Energy bounds for the spin-½ Ising–XX chain with correlated random bonds

An infinite chain has spins Sₙ of length ½ (ħ = 1). A bond of type A adds SᶻₙSᶻₙ₊₁ to H, and one of type B adds 0.75 (SˣₙSˣₙ₊₁ + SʸₙSʸₙ₊₁). The letters form a Markov chain: A follows A with probability 2/3, and follows B with probability 1/4. Bound the ground-state energy per site, e.

Bounds are rounded outwards (lower ones down, upper ones up). Gaps and percentages come from the printed numbers.

A and B have frequencies 3/7 and 4/7. Share each term equally among the windows of three spins that hold it. H is the sum of the windows' operators, so e is at least the mean of their lowest levels.

bonds | frequency | operator | lowest level
AA | 2/7 | 0.5 Sᶻ₁Sᶻ₂ + 0.5 Sᶻ₂Sᶻ₃ | −0.25
AB | 1/7 | 0.5 Sᶻ₁Sᶻ₂ + 0.375 (Sˣ₂Sˣ₃ + Sʸ₂Sʸ₃) | −√13/16 ≈ −0.2253
BA | 1/7 | 0.375 (Sˣ₁Sˣ₂ + Sʸ₁Sʸ₂) + 0.5 Sᶻ₂Sᶻ₃ | −√13/16 ≈ −0.2253
BB | 3/7 | 0.375 (Sˣ₁Sˣ₂ + Sʸ₁Sʸ₂) + 0.375 (Sˣ₂Sˣ₃ + Sʸ₂Sʸ₃) | −3√2/16 ≈ −0.2652

So e ≥ −0.2495.

On four spins equal shares give −0.2524. Shares may depend on the word, if they still add up along the chain. These optimized and rounded ones do better:

bonds | frequency | operator | lowest level
AAA | 4/21 | Sᶻ₂Sᶻ₃ | −0.25
AAB | 2/21 | 0.6 Sᶻ₂Sᶻ₃ + 0.15 (Sˣ₃Sˣ₄ + Sʸ₃Sʸ₄) | −3√5/40 ≈ −0.1677
ABA | 1/28 | 0.4 Sᶻ₁Sᶻ₂ + 0.4 (Sˣ₂Sˣ₃ + Sʸ₂Sʸ₃) + 0.4 Sᶻ₃Sᶻ₄ | −√2/5 ≈ −0.2828
ABB | 3/28 | 0.4 Sᶻ₁Sᶻ₂ + 0.4 (Sˣ₂Sˣ₃ + Sʸ₂Sʸ₃) + 0.15 (Sˣ₃Sˣ₄ + Sʸ₃Sʸ₄) | −0.2511
BAA | 2/21 | 0.2 (Sˣ₁Sˣ₂ + Sʸ₁Sʸ₂) + 0.6 Sᶻ₂Sᶻ₃ | −√13/20 ≈ −0.1803
BAB | 1/21 | 0.2 (Sˣ₁Sˣ₂ + Sʸ₁Sʸ₂) + 0.2 Sᶻ₂Sᶻ₃ + 0.15 (Sˣ₃Sˣ₄ + Sʸ₃Sʸ₄) | −√53/40 ≈ −0.1820
BBA | 3/28 | 0.2 (Sˣ₁Sˣ₂ + Sʸ₁Sʸ₂) + 0.4 (Sˣ₂Sˣ₃ + Sʸ₂Sʸ₃) + 0.4 Sᶻ₃Sᶻ₄ | −0.2681
BBB | 9/28 | 0.2 (Sˣ₁Sˣ₂ + Sʸ₁Sʸ₂) + 0.4 (Sˣ₂Sˣ₃ + Sʸ₂Sʸ₃) + 0.15 (Sˣ₃Sˣ₄ + Sʸ₃Sʸ₄) | −√113/40 ≈ −0.2658

So e ≥ −0.2406.

From above, cut the chain into blocks in symmetrized ground states, so that cut bonds average to zero. For example, open blocks have ground energies −0.250 for A, −0.375 for B, −0.750 for AAA, −0.701 for AAB, −0.625 for ABA, −0.706 for ABB, −0.791 for BAB and −0.839 for BBB. Cuts chosen from left to right, each after seeing the bonds of the longest allowed block and the next bond, give e ≤ −0.160 for blocks of up to 2 spins, −0.191 for 4, −0.202 for 6, −0.208 for 8 and −0.212 for 10.

In the optimized lower bounds below, each window may pass to the next any operator on their common spins, which can beat the shares printed above. A gap is the distance to −0.212, as a fraction of |e| ≈ 0.212.

spins | words | equal shares | gap | optimized | gap | time
3 | 4 | −0.2495 | 18% | −0.2495 | 18% | 0.08 s
4 | 8 | −0.2524 | 19% | −0.239 | 13% | 0.3 s
5 | 16 | −0.241 | 14% | −0.232 | 9.4% | 1 s
6 | 32 | −0.2405 | 13% | −0.229 | 8.0% | 9 s

Hence −0.229 ≤ e ≤ −0.212. The lower bound comes from the optimized windows of six spins in this table, by a separate certificate that is not printed. As an uncertified estimate, a matrix-product state on a typical sample of 1500 bonds has −0.225 per site, which suggests that roughly 76% of this gap is the upper bound's.